Sums of squares for a spin-½ chain with XYY, XZ and YY terms

Each site n ∈ ℤ has a spin ½, with Pauli matrices Xₙ, Yₙ, Zₙ, and

H = Σₙ [−XₙYₙ₊₁Yₙ₊₂ − 1.5 XₙZₙ₊₁ − YₙYₙ₊₁].

Bound the ground-state energy per site, e, by writing H as a constant plus squares.

Bounds are rounded outwards (lower ones down, upper ones up). Gaps come from the printed numbers.

Term by term, e ≥ −3.5. Anticommuting terms do better: (−1.5X₁Z₂ − X₂Y₃Y₄ − Y₂Y₃)² = 4.25, so e ≥ −√4.25 ≥ −2.062.

A square A†A has a nonnegative mean, and a Pauli string's lies in [−1, 1]. Write ≃ for equality once summed over translates.
A = 5 − 3X₁Z₂ − 3X₂Z₃ − 2X₂Y₃Y₄ has A†A = 47 − 30X₁Z₂ − 30X₂Z₃ − 20X₂Y₃Y₄ ≃ 47 − 60X₁Z₂ − 20X₁Y₂Y₃.
B = 12 − X₂ − 8X₁Z₂ − 7Y₂Y₃ − 2X₁Y₂Y₃ − 4X₂Y₃Y₄ has B†B = 278 + 28X₁ − 24X₂ − 192X₁Z₂ − 168Y₂Y₃ + 8Y₃Y₄ − 48X₁Y₂Y₃ − 96X₂Y₃Y₄ ≃ 278 + 4X₁ − 192X₁Z₂ − 160Y₁Y₂ − 144X₁Y₂Y₃.
The summand of H is then ≃ 0.005 A†A + 0.00625 B†B − 1.9725 − 0.025 X₁, so e ≥ −1.9725 − 0.025 = −1.9975.

Matrix-product states of bond dimension χ give e ≤ −1.772 (χ = 2) and −1.784 (χ = 4 to 32). From its unrounded means, the best has ⟨A†A⟩ = 5.6 and ⟨B†B⟩ = 27.279. With their weights these contribute 0.028 + 0.170 = 0.198 to its excess of about 0.214 over −1.9975, and the leftover strings the rest. The best product state found has −1.240, which puts the correlation energy at about 0.544. Gaps to −1.784 below are fractions of that.

A semidefinite program finds the best squares built from all strings, of limited length, in a window of sites, with leftover terms of H bounded by their size:

most factors | most sites spanned | window | strings | e ≥ | gap | time
1 | 1 | 4 | 13 | −3.5 | 315% | 0.01 s
1 | 1 | 12 | 37 | −3.5 | 315% | 0.02 s
2 | 2 | 4 | 40 | −1.869 | 16% | 0.03 s
2 | 2 | 10 | 112 | −1.836 | 9.6% | 0.3 s
2 | 3 | 6 | 100 | −1.806 | 4.0% | 0.2 s
3 | 3 | 4 | 112 | −1.830 | 8.5% | 0.1 s
3 | 3 | 6 | 208 | −1.795 | 2.0% | 3 s
2 | 3 | 10 | 184 | −1.797 | 2.4% | 2 s

So −1.795 ≤ e ≤ −1.784. The lower bound comes from the row (3, 3, 6), by a separate certificate that is not printed. The row (2, 3, 6) falls from −1.806 to −1.821 when the squares may not use XₙYₙ₊₁ anywhere, −1.817 without Xₙ, −1.816 without Yₙ, −1.812 without YₙYₙ₊₁, −1.811 without Zₙ, −1.810 without YₙZₙ₊₁, −1.810 without ZₙZₙ₊₁ and −1.808 without ZₙYₙ₊₁. Other strings, which it uses no more than these, were not tested.

uncertified mean | best row's optimum | trial state
XₙYₙ₊₁Yₙ₊₂ | 0.381 | 0.388
XₙZₙ₊₁ | 0.560 | 0.561
YₙYₙ₊₁ | 0.574 | 0.556
Xₙ | 0.413 | 0.433